Inner projections for two particles on a sphere, with softened dipolar repulsion

Two spin-½ fermions on the surface of a sphere in ℝ³ have H = −½(∇₁² + ∇₂²) + V, with V = 20/(1 + r³) along the chord r, for unit radius. E is the lowest level of symmetry ¹Fᵉ, whose states are functions of r times (ζ₁z₂ − ζ₂z₁)(ζ₁² − ζ₂²), with ζ = x + iy.

Bounds are rounded outwards (lower ones down, upper ones up). Gaps come from the printed numbers.

Write the state as f(r) times the free state with orbital momenta 1 and 3. On f, H = 7 + K + V, and means ⟨…⟩ have the weight r⁵(4 − r²)² on [0, 2]. Here Krᵏ = ¼k(k + 10) rᵏ − k(k + 4) rᵏ⁻², so Kr² = −12 + 6r² and Kr³ = −21r + (39/4)r³. Its levels are 0, 6, 14, … ⟨Krᵏ⟩ = 0 and ⟨r⟩ = 320/231 give ⟨r²⟩ = 2, ⟨r³⟩ = 1280/429, ⟨r⁴⟩ = 32/7, ⟨r⁵⟩ = 1024/143, ⟨r⁶⟩ = 80/7, ⟨r⁷⟩ = 4096/221, ⟨r⁸⟩ = 640/21 and ⟨r⁹⟩ = 16384/323.

Schwarz's inequality gives V ≥ |g⟩⟨g|/⟨g²/V⟩ for any g. Choosing g = (K − ε)f makes this weaker repulsion solvable: it lifts as many of K's levels above ε as the quadratic form G = ⟨fg⟩ + ⟨g²/V⟩ has negative directions. Try f = 1, with Kf = 0 and 1/V = (1 + r³)/20:
⟨(1 + r³)f²⟩ = ⟨1 + r³⟩ = 1 + 1280/429 = 1709/429.
So G = (1709/8580)ε² − ε, negative from 0 to 5.020. Hence E − 7 ≥ 5.020.

At ε = 5.139, one level must be lifted:
f = 1 + 2.2r² + 0.28r³
g = −31.539 − 5.88r + 1.8942r² + 1.29108r³
⟨fg⟩ ≈ ⟨−31.539 − 5.88r − 67.4916r² − 20.47584r³ + 2.52084r⁴ + 3.370752r⁵ + 0.3615024r⁶⟩ ≈ −195.9684
⟨g²/V⟩ ≈ ⟨49.73543 + 18.54493r − 4.245397r² + 44.5497r³ + 17.96518r⁴ − 4.000841r⁵ − 5.102382r⁶ − 0.5797554r⁷ + 0.2445564r⁸ + 0.08334438r⁹⟩ ≈ 195.9566.
G ≈ −0.0118 < 0, so E − 7 ≥ 5.139. Bazley's projection on 1, 2, 4 and 8 of K's eigenfunctions gives 5.020, 5.1378, 5.13965 and 5.139806888.

Building f from the first n of 1, r², r³, …, with Rayleigh–Ritz in the same, encloses E − 7. Gaps are relative to V's shift of this level, about 5.14.
n | lower | upper | gap | time
2 | 5.1378 | 5.1416 | 0.074% | 9 ms
3 | 5.13927 | 5.14002 | 0.015% | 10 ms
4 | 5.139794 | 5.139809 | 0.00029% | 20 ms
6 | 5.1398059 | 5.1398071 | 2.3×10⁻⁵% | 30 ms
8 | 5.139806878 | 5.139806892 | 2.7×10⁻⁷% | 50 ms
So, with Bazley's lower bound, 12.139806888 ≤ E ≤ 12.139806892.